Which solvable potential comes closest to a harmonic trap with a Gaussian dimple in two dimensions?

In the continuum in two dimensions, H = −½∇² + V(r) (ħ = 1, unit mass), with V(r) = r²/2 − e^(−2r²). With n radial nodes, bound the levels (n = 0, m = 0), (n = 0, |m| = 2), (n = 1, |m| = 1) and (n = 2, m = 0) by pointwise comparison with solvable potentials. Errors, in brackets, are relative to the kinetic energy.

Bounds are rounded outwards (lower ones down, upper ones up). Errors and the gap come from the printed numbers.

Let U be V plus the centrifugal term. If U − W ≥ c everywhere, min–max puts each level above c plus W's level, and U − W ≤ c puts it below. Each c is proved in interval arithmetic, for rounded parameters. Only some of the forms tried are listed. On each side the last is the best, leaving aside any that barely improves on a simpler one. Errors are measured from the middle of the node count's interval.

For n = 0, m = 0, U = r²/2 − e^(−2r²) − 0.125/r², and a validated node count gives 0.6342 < E < 0.6343, with a kinetic energy near 0.633.
- The Pöschl–Teller form, W = ½[α²s(s − 1)/sinh²(αr) − α²b(b + 1) sech²(αr)], has the level ½[−α²(b − s − 2n)²] if b > s + 2n. With α = 0.93, s = 0.5 and b = 1.99: W = −0.1081125/sinh²(0.93r) − 2.573120745 sech²(0.93r) and U − W ≥ 1.5296, tightest at r ≈ 0 and 1.1. Adding ½[−(0.93·1.49)²] ≈ −0.9601 gives E ≥ 0.569 (10%).
- The oscillator form, W = ½[s(s − 1)/r² + b²r²], has the level ½[b(4n + 2s + 1)]. With s = 0.5 and b = 1.39: W = −0.125/r² + 0.96605r² and U − W ≤ −0.5724, tightest at r ≈ 0.85. Adding ½[1.39·2] ≈ 1.3900 gives E ≤ 0.818 (29%).
- From above, the search found no gain from moving s away from 0.5 in the oscillator form.
The gap is 39%. This is how far the two best curves lie from U:
r | 0.12 | 0.34 | 0.72 | 1.2 | 1.8
probability inside r | 2% | 15% | 50% | 83% | 98%
Pöschl–Teller, below | 0.011 | 0.031 | 0.035 | 0.007 | 0.404
oscillator, above | 0.406 | 0.275 | 0.024 | 0.155 | 0.939

For n = 0, |m| = 2, U = r²/2 − e^(−2r²) + 1.875/r², and a validated node count gives 2.9611 < E < 2.9612, with a kinetic energy near 1.54.
- The Coulomb form, W = ½[s(s − 1)/r² − b/r], has the level ½[−b²/(2n + 2s)²]. With s = 2.5 and b = 7.97: W = 1.875/r² − 3.985/r and U − W ≥ 3.763, tightest at r ≈ 1.6. Adding ½[−(7.97/5)²] ≈ −1.270 gives E ≥ 2.49 (31%).
- Pseudoharmonic, with s = 2.36 and b = 0.978: W = 1.6048/r² + 0.478242r² and U − W ≥ 0.1523, tightest at r ≈ 0.89 and 1.8. Adding ½[0.978·5.72] ≈ 2.7971 gives E ≥ 2.949 (0.79%).
- Oscillator, with s = 2.5 and b = 1.01: W = 1.875/r² + 0.51005r² and U − W ≤ −0.0316, tightest at r ≈ 1.6. Adding ½[1.01·6] ≈ 3.0300 gives E ≤ 2.999 (2.5%).

For n = 1, |m| = 1, U = r²/2 − e^(−2r²) + 0.375/r², and a validated node count gives 3.8861 < E < 3.8862, with a kinetic energy near 2.05.
- Pseudoharmonic, with s = 1.27 and b = 0.998: W = 0.17145/r² + 0.498002r² and U − W ≥ 0.0383, tightest at r ≈ 0.75 and 3.2. Adding ½[0.998·7.54] ≈ 3.7625 gives E ≥ 3.800 (4.2%).
- Pöschl–Teller, with α = 0.13, s = 1.37 and b = 62.6: W = 0.004283305/sinh²(0.13r) − 33.642492 sech²(0.13r) and U − W ≥ 33.4707, tightest at r ≈ 0.61 and 2.5. Adding ½[−(0.13·59.23)²] ≈ −29.6442 gives E ≥ 3.826 (2.9%).
- Oscillator, with s = 1.5 and b = 1: W = 0.375/r² + 0.5r² and U − W ≤ 0, tightest at r = ∞. Adding ½[1·8] ≈ 4.000 gives E ≤ 4.00 (5.6%).

For n = 2, m = 0, U = r²/2 − e^(−2r²) − 0.125/r², and a validated node count gives 4.868 < E < 4.869, with a kinetic energy near 2.53.
- Oscillator, with s = 0.5 and b = 1: W = −0.125/r² + 0.5r² and U − W ≥ −1, tightest at r = 0. Adding ½[1·10] ≈ 5.000 gives E ≥ 4.00 (34%).
- Pöschl–Teller, with α = 0.24, s = 0.5 and b = 21.8: W = −0.0072/sinh²(0.24r) − 14.314752 sech²(0.24r) and U − W ≥ 13.299, tightest at r ≈ 0 and 2.6. Adding ½[−(0.24·17.3)²] ≈ −8.620 gives E ≥ 4.67 (7.8%).
- Oscillator, with s = 0.5 and b = 1: W = −0.125/r² + 0.5r² and U − W ≤ 0, tightest at r = ∞. Adding ½[1·10] ≈ 5.000 gives E ≤ 5.00 (5.2%).

By these comparisons, the step from (n = 0, |m| = 2) up to (n = 1, |m| = 1) is between 0.82 and 1.06, which proves their order.